Ground-state bootstrap of four planar rotors with nematic coupling

The angles φⱼ have period 2π, and nⱼ = −i ∂/∂φⱼ has no cut-off. H = n₁² + 2n₂² + n₃² + 2n₄² + V, with
  V = cos 2φ₁ − 6 cos(2φ₁ − 2φ₃) − 6 cos(2φ₁ − 2φ₂) − 6 cos(2φ₂ − 2φ₄) − 6 cos(2φ₃ − 2φ₄).
Bound the ground energy E₀ on both sides.

Bounds are rounded outwards (lower ones down, upper ones up). Gaps and growth factors come from the printed numbers.

The ground state is invariant under φ₄ → φ₄ + π, φ₃ → φ₃ + π, φ₂ → φ₂ + π, φ₁ → φ₁ + π and (φ₁, φ₂, φ₃, φ₄) → (−φ₁, −φ₂, −φ₃, −φ₄). For an angle θ, write i[H, θ] = 2κm with [θ, m] = i, and V′ = i[m, V]. The stationarity of m sin tθ is the recursion 2κt⟨m cos tθ m⟩ = ⟨V′ sin tθ⟩ − ½κt³⟨cos tθ⟩. For instance, at t = 1:
  θ = 2φ₁: κ = 4, m = 0.5n₁, V′ = −sin 2φ₁ + 6 sin(2φ₁ − 2φ₃) + 6 sin(2φ₁ − 2φ₂)
    ⟨m cos θ m⟩ = (−1 − 4⟨cos 2φ₁⟩ + 6⟨cos 2φ₂⟩ + 6⟨cos 2φ₃⟩ + ⟨cos 4φ₁⟩ − 6⟨cos(4φ₁ − 2φ₃)⟩ − 6⟨cos(4φ₁ − 2φ₂)⟩)/16
  θ = 2φ₁ − 2φ₃: κ = 8, m = 0.25n₁ − 0.25n₃, V′ = −0.5 sin 2φ₁ + 6 sin(2φ₁ − 2φ₃) + 3 sin(2φ₁ − 2φ₂) − 3 sin(2φ₃ − 2φ₄)
    ⟨m cos θ m⟩ = (12 − ⟨cos 2φ₃⟩ + 6⟨cos(2φ₁ − 2φ₄)⟩ − 16⟨cos(2φ₁ − 2φ₃)⟩ + 6⟨cos(2φ₂ − 2φ₃)⟩ + ⟨cos(4φ₁ − 2φ₃)⟩ − 12⟨cos(4φ₁ − 4φ₃)⟩ − 6⟨cos(4φ₁ − 2φ₂ − 2φ₃)⟩ − 6⟨cos(2φ₁ − 4φ₃ + 2φ₄)⟩)/64
  θ = 2φ₁ − 2φ₂: κ = 12, m = (n₁ − 2n₂)/6, V′ = (−sin 2φ₁ + 6 sin(2φ₁ − 2φ₃) + 18 sin(2φ₁ − 2φ₂) − 12 sin(2φ₂ − 2φ₄))/3
    ⟨m cos θ m⟩ = (18 − ⟨cos 2φ₂⟩ + 12⟨cos(2φ₁ − 2φ₄)⟩ − 36⟨cos(2φ₁ − 2φ₂)⟩ + 6⟨cos(2φ₂ − 2φ₃)⟩ + ⟨cos(4φ₁ − 2φ₂)⟩ − 6⟨cos(4φ₁ − 2φ₂ − 2φ₃)⟩ − 18⟨cos(4φ₁ − 4φ₂)⟩ − 12⟨cos(2φ₁ − 4φ₂ + 2φ₄)⟩)/144

For a real periodic F, H is the local energy ε = (H exp F)/exp F plus a positive form in the operators ∂ⱼ − ∂ⱼF. Take
  F = −0.1 cos 2φ₁ + 0.24 cos(2φ₁ − 2φ₃) + 0.33 cos(2φ₁ − 2φ₂) + 0.21 cos(2φ₂ − 2φ₄) + 0.33 cos(2φ₃ − 2φ₄)
  ∂₁F = 0.2 sin 2φ₁ − 0.48 sin(2φ₁ − 2φ₃) − 0.66 sin(2φ₁ − 2φ₂)
  ∂₂F = 0.66 sin(2φ₁ − 2φ₂) − 0.42 sin(2φ₂ − 2φ₄)
  ∂₃F = 0.48 sin(2φ₁ − 2φ₃) − 0.66 sin(2φ₃ − 2φ₄)
  ∂₄F = 0.42 sin(2φ₂ − 2φ₄) + 0.66 sin(2φ₃ − 2φ₄)
  ε = −1.91 + 0.6 cos 2φ₁ + 0.132 cos 2φ₂ + 0.096 cos 2φ₃ + 0.02 cos 4φ₁ − 0.8712 cos(2φ₁ − 2φ₄) − 4.08 cos(2φ₁ − 2φ₃) − 2.04 cos(2φ₁ − 2φ₂) − 2.64 cos(2φ₂ − 2φ₄) − 0.8712 cos(2φ₂ − 2φ₃) − 2.04 cos(2φ₃ − 2φ₄) − 0.096 cos(4φ₁ − 2φ₃) − 0.132 cos(4φ₁ − 2φ₂) + 0.2304 cos(4φ₁ − 4φ₃) + 0.3168 cos(4φ₁ − 2φ₂ − 2φ₃) + 0.6534 cos(4φ₁ − 4φ₂) + 0.3168 cos(2φ₁ − 4φ₃ + 2φ₄) + 0.5544 cos(2φ₁ − 4φ₂ + 2φ₄) + 0.3528 cos(4φ₂ − 4φ₄) + 0.5544 cos(2φ₂ + 2φ₃ − 4φ₄) + 0.6534 cos(4φ₃ − 4φ₄)
A sum of squares proves ε ≥ −12.2, so E₀ ≥ −12.2.

At level L, an operator O combines products of up to L of V's exponentials, and of up to L − 1 with one nⱼ. Every state has ⟨O†O⟩ ≥ 0, and the ground state is stationary and has ⟨O†[H, O]⟩ ≥ 0 too. The least and greatest ⟨H⟩ that they allow bound E₀, by exactly checked semidefinite duals. The gap is from the lower bound to the best trial energy, relative to the energy gained from V, −E₀ ≈ 6.87.

L | operators | lower, from ⟨O†O⟩ alone | lower | upper | gap | seconds
1 | 15 | −9.88 | −8.72 | none | 0.27 | 0.3
2 | 99 | −7.24 | −7.00 | 8.41 | 0.019 | 120

Trial states give E₀ ≤ −4.71 (a product state) and E₀ ≤ −6.87 (all |nⱼ| ≤ 9). With constraints left out at level 2:

restriction | lower | distance from the best trial energy grows by
no exponential multiplies an nⱼ | −7.41 | ×4.2
⟨O†[H, O]⟩ ≥ 0 only at level 1, stationarity kept | −7.21 | ×2.6
no product of two exponentials | −7.41 | ×4.2

The constraints bound other means too. The last two columns are uncertified.

mean of | certified at level 2, with ⟨H⟩ ≤ the trial energy | an optimum of ⟨O†O⟩ ≥ 0 at level 1 | product state
cos(2φ₁ − 2φ₂) | [0.47, 0.58] | 0.59 | 0.47
cos(2φ₁ − 2φ₃) | [0.569, 0.656] | 0.62 | 0.57

The harmonic approximation min V + ½Σω, with min V ≈ −25 and ω ≈ 1.60, 10.97, 12.06, 17.76, gives −3.805, which is provably too high.